Charge transfer with four strictly correlated electrons on 8 sites of a triangular lattice

A finite lattice model has four electrons, at most one per site. Along two unit vectors at 60°, the sites are A (2,0), B (3,0), C (0,1), D (1,1), E (2,1), F (3,1), G (0,2), H (0,3):

     A B
  C D E F
   G
    H

The Coulomb pair energy 100/r is rounded to w = 100, 58, 50, 38, 33 at squared distances r² = 1, 3, 4, 7, 9. For 0 ≤ x ≤ 0.8 the mean occupations are ρ = A 0.2, B 0.1 + x, C 0.9 − x, D 0.5, E 0.2 + x, F 0.1 + x, G 1 − x, H 1 − x. A plan is a mixture of configurations (lists of occupied sites) with these means, and V(x) is the least mean repulsion of any plan.

The pair energies are
    B  C   D   E   F   G   H
A 100 58 100 100  58  50  38
B     38  58 100 100  38  33
C        100  50  33 100  50
D            100  50 100  58
E                100  58  50
F                     38  38
G                        100

Lower bounds. For a potential u on the sites, let c be the least of repulsion minus summed u over the 70 configurations. Averaging over a plan gives V(x) ≥ c + Σ u_i ρ_i(x), a line of slope u_B + u_E + u_F − u_C − u_G − u_H. Each u below is optimal at the stated x, and a configuration that attains c is in brackets.
1. At x = 0, u = (40, 3, 124, 152, 52, 0, 179, 87) has c = 396 − 430 = −34 (ACGH) and Σuρ = 472.3 − 335x, so V ≥ 438.3 − 335x.
2. At x = 0.8, u = (116, 146, 7, 94, 171, 109, 20, 0) has c = 421 − 433 = −12 (ABEH) and Σuρ = 156.2 + 399x, so V ≥ 144.2 + 399x.
3. Lines 1 and 2 cross at x ≈ 0.40, where u = (15.5, 3.5, 10, 77, 65.5, 0, 64.5, 3) has c = 396 − 157 = 239 (ADFG) and Σuρ = 131.55 − 8.5x, so V ≥ 370.55 − 8.5x.
4. Lines 1 and 3 cross at x ≈ 0.21, where u = (37, 5, 49, 102, 79, 0, 102, 29) has c = 416 − 267 = 149 (ACEG) and Σuρ = 249.8 − 96x, so V ≥ 398.8 − 96x.
5. Lines 2 and 3 cross at x ≈ 0.56, where u = (73, 103, 37, 115, 165, 100, 50, 0) has c = 404 − 388 = 16 (AEFG) and Σuρ = 208.7 + 281x, so V ≥ 224.7 + 281x.
6. Lines 1 and 4 cross at x ≈ 0.17, where u = (67, 8, 101, 151, 79, 0, 151, 59) has c = 416 − 398 = 18 (ACEG) and Σuρ = 406.4 − 224x, so V ≥ 424.4 − 224x.
7. Lines 3 and 4 cross at x ≈ 0.32, where u = (27, 5, 23, 90, 77, 0, 76, 13) has c = 396 − 193 = 203 (ADFG) and Σuρ = 176 − 30x, so V ≥ 379 − 30x.
8. Lines 3 and 5 cross at x ≈ 0.50, where u = (73, 65, 37, 115, 127, 62, 50, 0) has c = 342 − 250 = 92 (ADFH) and Σuρ = 193.5 + 167x, so V ≥ 285.5 + 167x.
9. Lines 2 and 5 cross at x ≈ 0.68, where u = (82, 112, 34, 121, 171, 109, 47, 0) has c = 404 − 409 = −5 (AEFG) and Σuρ = 210.8 + 311x, so V ≥ 205.8 + 311x.
10. Lines 1 and 6 cross at x ≈ 0.13, where u = (67, 8, 129, 179, 79, 0, 179, 87) has c = 396 − 462 = −66 (ACGH) and Σuρ = 501.6 − 308x, so V ≥ 435.6 − 308x.
11. Lines 3 and 7 cross at x ≈ 0.39, where u = (24, 3.5, 18.5, 85.5, 74, 0, 73, 11.5) has c = 396 − 182.5 = 213.5 (ADFG) and Σuρ = 163.85 − 25.5x, so V ≥ 377.35 − 25.5x.
12. Lines 3 and 8 cross at x ≈ 0.48, where u = (32, 20, 3, 74, 82, 20, 54, 0) has c = 396 − 180 = 216 (ADFG) and Σuρ = 120.5 + 65x, so V ≥ 336.5 + 65x.
13. Lines 5 and 9 cross at x = 0.63, where u = (73, 103, 34, 112, 162, 100, 47, 0) has c = 404 − 382 = 22 (AEFG) and Σuρ = 200.9 + 284x, so V ≥ 222.9 + 284x.
14. Lines 3 and 12 cross at x ≈ 0.46, where u = (15.5, 3.5, 2.5, 77, 65.5, 0, 57, 3) has c = 396 − 149.5 = 246.5 (ADFG) and Σuρ = 117.3 + 6.5x, so V ≥ 363.8 + 6.5x.

Upper bounds. At both ends, and wherever the highest line changes, a plan attains it:
x = 0: 0.4 CDGH + 0.2 ACGH + 0.2 CEGH + 0.1 BCGH + 0.1 DFGH costs 0.4·508 + 0.2·396 + 0.2·408 + 0.1·359 + 0.1·384 = 438.3.
Lines 1 and 10, x = 2.7/27 = 0.1: 0.3 CEGH + 0.2 ACGH + 0.2 BDGH + 0.1 CDFG + 0.1 CDFH + 0.1 CDGH costs 0.3·408 + 0.2·396 + 0.2·387 + 0.1·421 + 0.1·329 + 0.1·508 = 404.8.
Lines 10 and 6, x = 11.2/84 = 2/15: 1/3 CEGH + 0.2 BDGH + 1/6 ACGH + 2/15 CDFG + 0.1 CDFH + 1/30 ADGH + 1/30 BCDH costs (1/3)·408 + 0.2·387 + (1/6)·396 + (2/15)·421 + 0.1·329 + (1/30)·446 + (1/30)·337 = 5918/15.
Lines 6 and 4, x = 25.6/128 = 0.2: 0.3 BDGH + 0.3 CEGH + 0.2 CDFH + 0.1 ACEG + 0.1 ACFG costs 0.3·387 + 0.3·408 + 0.2·329 + 0.1·416 + 0.1·337 = 379.6.
Lines 4 and 7, x = 19.8/66 = 0.3: 0.3 CDFH + 0.2 AEGH + 0.2 BCEG + 0.2 BDGH + 0.1 CEFG costs 0.3·329 + 0.2·396 + 0.2·384 + 0.2·387 + 0.1·379 = 370.
Lines 7 and 11, x = 1.65/4.5 = 11/30: 4/15 BCEH + 0.2 BDGH + 1/6 CEFG + 2/15 ADFG + 0.1 CDFH + 1/15 AEGH + 1/15 DEFG costs (4/15)·321 + 0.2·387 + (1/6)·379 + (2/15)·396 + 0.1·329 + (1/15)·396 + (1/15)·446 = 368.
Lines 11 and 3, x = 6.8/17 = 0.4: 0.35 BCEH + 0.15 ADFG + 0.15 BDGH + 0.15 DEFG + 0.1 CEFG + 0.05 AFGH + 0.05 CDFH costs 0.35·321 + 0.15·396 + 0.15·387 + 0.15·446 + 0.1·379 + 0.05·322 + 0.05·329 = 367.15.
Lines 3 and 14, x = 6.75/15 = 0.45: 0.425 BCEH + 0.225 DEFG + 0.125 ADFG + 0.1 BDFG + 0.075 AFGH + 0.025 BDGH + 0.025 CDFH costs 0.425·321 + 0.225·446 + 0.125·396 + 0.1·384 + 0.075·322 + 0.025·387 + 0.025·329 = 366.725.
Lines 14 and 12, x = 27.3/58.5 = 7/15: 13/30 BCEH + 7/30 DEFG + 2/15 BDFG + 0.1 ADFG + 1/15 AFGH + 1/30 ADFH costs (13/30)·321 + (7/30)·446 + (2/15)·384 + 0.1·396 + (1/15)·322 + (1/30)·342 = 2201/6.
Lines 12 and 8, x = 51/102 = 0.5: 0.4 BCEH + 0.2 BDFG + 0.2 DEFG + 0.1 ADFH + 0.1 AEFG costs 0.4·321 + 0.2·384 + 0.2·446 + 0.1·342 + 0.1·404 = 369.
Lines 8 and 5, x = 60.8/114 = 8/15: 0.3 BCEH + 4/15 BDFG + 0.2 AEFG + 0.1 DEFH + 1/15 BDEH + 1/15 CDEF costs 0.3·321 + (4/15)·384 + 0.2·404 + 0.1·396 + (1/15)·399 + (1/15)·433 = 11237/30.
Lines 5 and 13, x = 1.8/3 = 0.6: 0.2 AEFG + 0.2 BCEF + 0.2 BDEH + 0.2 BDFG + 0.1 BCEH + 0.1 DEFH costs 0.2·404 + 0.2·421 + 0.2·399 + 0.2·384 + 0.1·321 + 0.1·396 = 393.3.
Lines 13 and 9, x = 17.1/27 = 19/30: 4/15 BCEF + 4/15 BDEH + 0.2 AEFG + 2/15 BDFG + 1/15 DEFH + 1/30 BDFH + 1/30 BEFG costs (4/15)·421 + (4/15)·399 + 0.2·404 + (2/15)·384 + (1/15)·396 + (1/30)·337 + (1/30)·434 = 12083/30.
Lines 9 and 2, x = 61.6/88 = 0.7: 0.2 AEFG + 0.2 BCEF + 0.2 BDEF + 0.2 BDEH + 0.1 BDFH + 0.1 BEFG costs 0.2·404 + 0.2·421 + 0.2·508 + 0.2·399 + 0.1·337 + 0.1·434 = 423.5.
x = 0.8: 0.5 BDEF + 0.2 BEFG + 0.1 ABEH + 0.1 AEFH + 0.1 BCEF costs 0.5·508 + 0.2·434 + 0.1·421 + 0.1·384 + 0.1·421 = 463.4.
Mixing neighbouring plans attains it in between, so V is exact throughout. Its greatest sag below its end-to-end chord is 86.11, and relative to that the largest gap was 73% with 2 lines, 17% with 3 or 4, 5.2% with 5, 3.9% with 6 or 7, 1.8% with 8 to 11 and 0.23% with 12 or 13.

At a kink two potentials are optimal, so their difference stops a combination of counts n from fluctuating:
x | slope | in every optimal plan
0.1 | −335 → −308 | 27n(ADE) + 5n(BC) = 32
2/15 | −308 → −224 | n(ABEF) = 1
0.2 | −224 → −96 | 49n(EF) + 46n(B) + 19n(AH) − 3n(C) = 65, and also n(AH) = 1
0.3 | −96 → −30 | 13n(BF) + 12n(E) + 8n(A) + 7n(D) + 5n(H) = 25, and also n(DE) = 1
11/30 | −30 → −25.5 | 2n(F) + n(BH) − n(CD) = 1
0.4 | −25.5 → −8.5 | n(BF) = 1
0.45 | −8.5 → 6.5 | n(CG) = 1
7/15 | 6.5 → 65 | 46n(F) + 39n(ABE) + 7n(C) = 85, and also n(ABEF) = 2
0.5 | 65 → 167 | 4n(BE) + n(F) − 7n(C) − 41n(H) − 45n(G) = −40, and also n(GH) = 1
8/15 | 167 → 281 | n(BEF) = 2
0.6 | 281 → 284 | n(ABFH) = 2
19/30 | 284 → 311 | n(CGH) = 1
0.7 | 311 → 399 | 61n(AB) + 27n(EFH) = 115
For any bias b between −224 and −96, V(x) − bx is least at x = 0.2.